Order of two Bloch levels at k = (1, 0, 0) in a body-centred orthorhombic lattice with space group Immm

A particle in the infinite continuum has H = −∇² + V, with

V = −0.8 C₁ − 0.8 C₂ − 0.4 C₃
C₁ = cos x cos y
C₂ = cos y cos z
C₃ = cos 2x

The coordinates are the phases bᵢ·r of the conventional cell's reciprocal basis, so ∇² = ∂x² + 1.5∂y² + 2∂z², with energies in units of ħ²b₁²/2m. Reciprocal vectors G = (h, j, l) have integer entries with h + j + l even, and |G|² = h² + 1.5j² + 2l².

At Bloch vector k = (1, 0, 0), sector A is even under (x, y, z) → (−x, y, z), (x, −y, z) and (−x, −y, −z). Sector B is even under (x, −y, z) and (x, y, −z), and odd under (−x, y, z). Bound their lowest levels, E_A and E_B, and Δ = E_B − E_A.

Bounds are rounded outwards (lower ones down, upper ones up). Percentages, and bounds on Δ for this V, come from the printed numbers.

Term by term, V ≥ v = −(0.8×1 + 0.8×1 + 0.4×1) = −2.

Sector A has symmetrized waves of kinetic energy 1, 1.5, 2, …, of which eight are needed.

function | kinetic energy t | mean square
f₁ = cos x | 1 | 1/2
f₂ = cos y | 1.5 | 1/2
f₃ = cos z | 2 | 1/2
f₄ = cos x cos y cos z | 4.5 | 1/8
f₅ = cos 2x cos y | 5.5 | 1/4
f₆ = cos x cos 2y | 7 | 1/4
f₇ = cos 2y cos z | 8 | 1/4
f₈ = cos 3x | 9 | 1/2

C₁f₁ = (1/2) f₂ + (1/2) f₅
C₂f₁ = f₄
C₃f₁ = (1/2) f₁ + (1/2) f₈
Vf₁ = −0.2 f₁ − 0.4 f₂ − 0.8 f₄ − 0.4 f₅ − 0.2 f₈
C₁f₂ = (1/2) f₁ + (1/2) f₆
C₂f₂ = (1/2) f₃ + (1/2) f₇
C₃f₂ = f₅
Vf₂ = −0.4 f₁ − 0.4 f₃ − 0.4 f₅ − 0.4 f₆ − 0.4 f₇

So f₁ has energy θ = 1 − 0.2 = 0.8, and squared couplings (after normalization) w₂ = 0.4² = 0.16, w₄ = 0.8²/4 = 0.16, w₅ = 0.4²/2 = 0.08 and w₈ = 0.2² = 0.04. Orthogonal to f₁ and f₂, H ≥ t + v ≥ 2 − 2 = 0. So E = −0.12 is a lower bound if the Schur complement of H − E on f₁ and f₂ is nonnegative. Each other function lowers that by at most the product of its couplings over t + v − E, which leaves 1/2 × [[a, b], [b, c]], with
a = 0.92 − 0.16/2.62 − 0.08/3.62 − 0.04/7.12 ≥ 0.831
c = 1.62 − 0.16/0.12 − 0.08/3.62 − 0.08/5.12 − 0.08/6.12 ≥ 0.235
|b| = |−0.4 − 0.08/3.62| ≤ 0.423
As a > 0 and ac ≥ b², E_A ≥ −0.12. From above, f₁ + u f₂ has energy (0.8 − 0.8 u + 1.5 u²)/(1 + u²), and u = 0.45 gives E_A ≤ 0.62.

Sector B starts at t = 1, 4.5, 5.5, …, of which ten are needed.

function | t | mean square
g₁ = sin x | 1 | 1/2
g₂ = sin x cos y cos z | 4.5 | 1/8
g₃ = sin 2x cos y | 5.5 | 1/4
g₄ = sin 2x cos z | 6 | 1/4
g₅ = sin x cos 2y | 7 | 1/4
g₆ = sin 3x | 9 | 1/2
g₇ = sin x cos 2z | 9 | 1/4
g₈ = sin 2x cos 2y cos z | 12 | 1/8
g₉ = sin 3x cos y cos z | 12.5 | 1/8
g₁₀ = sin x cos 2y cos 2z | 15 | 1/8

C₁g₁ = (1/2) g₃
C₂g₁ = g₂
C₃g₁ = −(1/2) g₁ + (1/2) g₆
Vg₁ = 0.2 g₁ − 0.8 g₂ − 0.4 g₃ − 0.2 g₆
C₁g₂ = (1/4) g₄ + (1/4) g₈
C₂g₂ = (1/4) g₁ + (1/4) g₅ + (1/4) g₇ + (1/4) g₁₀
C₃g₂ = −(1/2) g₂ + (1/2) g₉
Vg₂ = −0.2 g₁ + 0.2 g₂ − 0.2 g₄ − 0.2 g₅ − 0.2 g₇ − 0.2 g₈ − 0.2 g₉ − 0.2 g₁₀

Here θ = 1 + 0.2 = 1.2, and w₂ = 0.8²/4 = 0.16, w₃ = 0.4²/2 = 0.08 and w₆ = 0.2² = 0.04. Keeping g₁ and g₂, with E = 1.114 below 5.5 − 2:
a = 0.086 − 0.08/2.386 − 0.04/5.886 ≥ 0.0456
c = 0.8965 − 0.02/2.886 − 0.02/3.886 − 0.02/5.886 − 0.01/8.886 − 0.01/9.386 − 0.01/11.886 ≥ 0.8779
b = −0.2
As a > 0 and ac ≥ b², E_B ≥ 1.114. From above, g₁ + u g₂ has energy (1.2 − 0.4 u + 1.175 u²)/(1 + 0.25 u²), and u = 0.23 gives E_B ≤ 1.155.

So far 0.494 ≤ Δ ≤ 1.275, which already puts A lower. Now let P project on a sector's n functions of least kinetic energy, listed above or not. Ritz's upper bound ignores the rest. Schur's lower bound keeps the couplings to them, but lowers V to −2 among them. Aronszajn's lowers W = V + 2 ≥ 0 to WP(PWP)⁻¹PW, and also bounds the second level, which Temple's inequality needs.

sector | n | Ritz (upper) | Schur | Aronszajn | Temple | (upper − best lower)/splitting | time
A | 1 | 0.80 | −0.62 | −0.54 | no bound | 216% | 4 ms
A | 3 | 0.60 | 0.45 | 0.46 | 0.14 | 23% | 5 ms
A | 7 | 0.518 | 0.506 | 0.506 | 0.439 | 1.9% | 3 ms
A | 17 | 0.508915 | 0.508855 | 0.508856 | 0.507944 | 0.0095% | 5 ms
A | 38 | 0.50886137 | 0.50886132 | 0.50886132 | 0.50886027 | 8.1×10⁻⁶% | 7 ms
B | 1 | 1.20 | 1.05 | 1.05 | 1.00 | 24% | 3 ms
B | 3 | 1.1368 | 1.1265 | 1.1269 | 1.1166 | 1.6% | 3 ms
B | 7 | 1.12964 | 1.12919 | 1.12920 | 1.12838 | 0.071% | 4 ms
B | 16 | 1.1292610 | 1.1292577 | 1.1292577 | 1.1292433 | 0.00053% | 5 ms

Hence 0.62039633 ≤ Δ ≤ 0.62039968, and A is lower. Among all the levels at this k (uncertified), E_A is band 1 and E_B is band 2.

First-order perturbation theory gives Δ = 0.4. Second order gives 0.8 − 0.16/0.5 − 0.16/3.5 − 0.08/4.5 − 0.04/8 ≈ 0.4115 for A, which is provably too low, by about 16% of |Δ|. For B it gives 1.2 − 0.16/3.5 − 0.08/4.5 − 0.04/8 ≈ 1.1315, which is provably too high, by about 0.36% of |Δ|.

With λV in place of V, the two unrounded second-order sums predict Δ ≈ 0.4 λ + 0.32 λ².

λ | predicted | certified Δ
−1 | −0.0800 | [−0.0818, −0.0817]
0.25 | 0.120 | [0.118, 0.119]
0.5 | 0.280 | [0.266, 0.267]
1 | 0.720 | [0.620, 0.621]
2 | 2.08 | [1.43, 1.44]
4 | 6.72 | [3.01, 3.02]